Ranking 4 shapes of H₆⁵⁺

Shape I: Sites 1–6 are fixed at (0,0,0), (0,0,1), (1,0,1), (1,1,1), (2,1,0) and (2,1,1), in units of 1.8.
Shape II: Sites 1–6 are fixed at (0,0,1), (1,0,0), (1,0,1), (1,1,1), (2,1,1) and (3,1,1), in units of 1.8.
Shape III: Sites 1–6 are fixed at (0,0,1), (1,0,1), (1,1,1), (2,1,0), (2,1,1) and (3,1,1), in units of 1.8.
Shape IV: Sites 1–6 are fixed at (0,1,0), (0,1,1), (1,0,1), (1,1,1), (2,1,1) and (2,2,1), in units of 1.8.
Each site holds a proton. An electron in ℝ³ has H = −½Δ − Σ Zᵢ/rᵢ in atomic units, Zᵢ being the 6 charges and rᵢ its distances to them. How do I, II, III and IV rank by the ground energy E, and by E + U with the nuclear repulsion U?

Bounds are rounded outwards (lower ones down, upper ones up). Differences and the percentage come from the printed bounds.

First, each one's point group, its repulsion, and the upper bound from an atomic orbital exp(−Zᵢrᵢ) on the best site:
I (C₂): U = 5/1.8 + 4/√6.48 + 2/√9.72 + 2/√16.2 + 2/√19.44 is in [5.941139, 5.941140]. Site 3 feels the potential 2/1.8 + 2/2.55 + 1/3.12 ≈ 2.22, and gives E ≤ −2.61.
II (C₁): U = 5/1.8 + 4/√6.48 + 1/√9.72 + 1/3.6 + 2/√16.2 + 1/√19.44 + 1/√32.4 is in [5.847044, 5.847045]. Site 3 feels the potential 3/1.8 + 1/2.55 + 1/4.02 ≈ 2.31, and gives E ≤ −2.67.
III (C₁): U = 5/1.8 + 4/√6.48 + 1/√9.72 + 1/3.6 + 2/√16.2 + 1/√19.44 + 1/√32.4 is in [5.847044, 5.847045]. Site 5 feels the potential 3/1.8 + 1/2.55 + 1/4.02 ≈ 2.31, and gives E ≤ −2.67.
IV (C₁): U = 5/1.8 + 4/√6.48 + 1/√9.72 + 1/3.6 + 3/√16.2 + 1/√19.44 is in [5.919814, 5.919815]. Site 4 feels the potential 3/1.8 + 2/2.55 ≈ 2.45, and gives E ≤ −2.80.

By Lieb's monotonicity theorem, E can't fall if none of the 15 distances shrinks. No matching of equal nuclei does that for any two of I, II, III and IV.

Write E = −k²/2. Relative to −½Δ + k²/2, each k/rᵢ has the eigenvalue 1/n on the nth shell of Sturmians (hydrogen orbitals with exponent k) about its site. Raising these to 1/(N+1) past shell N can only strengthen the attraction, and dropping them only weaken it, so finite matrices enclose E (Birman–Schwinger). The table has these enclosures, and how many of the 6 pairs they order.
N | I | II | III | IV | by E | by E+U | time
2 | [−3.79, −1.83] | [−3.80, −1.86] | [−3.80, −1.82] | [−3.80, −1.83] | 0 | 0 | 0.2 s
4 | [−3.01, −2.67] | [−3.04, −2.66] | [−3.01, −2.64] | [−3.04, −2.72] | 0 | 0 | 0.2 s
6 | [−2.946, −2.894] | [−2.966, −2.882] | [−2.942, −2.869] | [−2.983, −2.935] | 0 | 3 | 0.8 s
8 | [−2.936, −2.916] | [−2.954, −2.930] | [−2.930, −2.906] | [−2.974, −2.955] | 3 | 5 | 3.8 s

N = 8 leaves open I/II, I/III, II/III in E, and II/III in E + U. The ground state is invariant under its point group, and the same shells give a floor ρ under the second invariant level. So an invariant Gaussian trial function with variance σ² has Temple's E ≥ ⟨H⟩ − σ²/(ρ − ⟨H⟩).
I: 339 functions (25 s) give E ≤ ⟨H⟩ ≤ −2.9287498 and σ² ≤ 4.07×10⁻⁵; with ρ = −2.22, E(I) ≥ −2.9287498 − 4.07×10⁻⁵/0.7087498 ≥ −2.928808.
II: 678 functions (45 s) give E ≤ ⟨H⟩ ≤ −2.9458873 and σ² ≤ 4.46×10⁻⁵; with ρ = −2.5, E(II) ≥ −2.9458873 − 4.46×10⁻⁵/0.4458873 ≥ −2.945988.
III: 678 functions (42 s) give E ≤ ⟨H⟩ ≤ −2.922370 and σ² ≤ 4.64×10⁻⁵; with ρ = −2.54, E(III) ≥ −2.922370 − 4.64×10⁻⁵/0.38237 ≥ −2.92250.

With the best bounds above, the differences in E are II − IV in [0.009, 0.029], I − II in [0.01707, 0.01724] and III − I in [0.00624, 0.00644]. So IV < II < I < III. The widest enclosure is 58% of the least difference between IV and III, 0.0325. Despite a smaller U, II binds the electron better than I and IV binds the electron better than I. The single orbitals wrongly put III below I. The differences in E + U are III − II in [0.02338, 0.02362], IV − III in [0.021, 0.041] and I − IV in [0.047, 0.067]. So II < III < IV < I.